Anticommutation bounds for the Kitaev–Heisenberg model on a trigonal bipyramid without equatorial bonds

With Pauli matrices X, Y, Z on 5 sites, H is the sum of
−YᵢYⱼ − ZᵢZⱼ on i–j = 2–4, 3–5
−XᵢXⱼ − ZᵢZⱼ on i–j = 1–5, 3–4
−XᵢXⱼ − YᵢYⱼ on i–j = 1–4, 2–5
Bound its lowest eigenvalue E₀.

Bounds, including those on the stars' eigenvalues, are rounded outwards (lower ones down, upper ones up). Percentages come from the printed bounds.

The 12 terms alone give E₀ ≥ −12×1 = −12. If strings P anticommute in pairs, (Σ cP)² = Σ c². Split H into such groups, and add up their minima:
  −Y₂Y₄ − Z₃Z₄ − X₁X₄ ≥ −√3
  −Z₂Z₄ − X₃X₄ − Y₁Y₄ ≥ −√3
  −Y₃Y₅ − Z₁Z₅ − X₂X₅ ≥ −√3
  −Z₃Z₅ − X₁X₅ − Y₂Y₅ ≥ −√3
So E₀ ≥ −4×√3 ≥ −6.929.

Or split H into stars, each with half of each of one site's bonds. Their lowest eigenvalues are at least −1.367 for {1,2,3} and −1.708 for {4,5}, so E₀ ≥ −7.517.

From above, take a stabilizer state with X₁X₅ = X₃X₄ = Z₃Z₄ = X₂X₅ = +1. The other 8 terms average 0, as each anticommutes with one of these (Y₂Y₄ with X₃X₄, Z₂Z₄ with X₃X₄, Y₃Y₅ with X₁X₅, Z₃Z₅ with X₁X₅, Z₁Z₅ with X₂X₅, X₁X₄ with Z₃Z₄, Y₁Y₄ with X₁X₅, Y₂Y₅ with X₁X₅). So E₀ ≤ −4×1 = −4.

Diagonalization certifies −5.43012 ≤ E₀ ≤ −5.43011. Relative to that upper bound, the groups are 28% off, the stars 38% and the stabilizer state 26%. A moment bound minimizes ⟨H⟩ requiring only ⟨O†O⟩ ≥ 0, for O in the span of 1 and:
  the 15 single Paulis (30 moments after symmetry): no gain over −12
  the 12 terms, knowing only which anticommute (Lovász): E₀ ≥ −6.929, 28% off
  the terms, with their true products (51 moments): E₀ ≥ −6.929, 28% off
  + all strings on a site or bond (93 moments): E₀ ≥ −5.778, 6.4% off
  + products of touching terms (135 moments, 0.1 s): E₀ ≥ −5.43012, <0.001% off
  + products of any two terms (135 moments, 0.2 s): E₀ ≥ −5.43012, <0.001% off

Uncertified means of each type of term:
term | Lovász | last relaxation | a ground state
YY on 2–4, 3–5 | 0.577 | 0.453 | 0.346
ZZ on 2–4, 3–5 | 0.577 | 0.453 | 0.274
XX on 1–5, 3–4 | 0.577 | 0.453 | 0.412
ZZ on 1–5, 3–4 | 0.577 | 0.453 | 0.326
XX on 1–4, 2–5 | 0.577 | 0.453 | 0.685
YY on 1–4, 2–5 | 0.577 | 0.453 | 0.671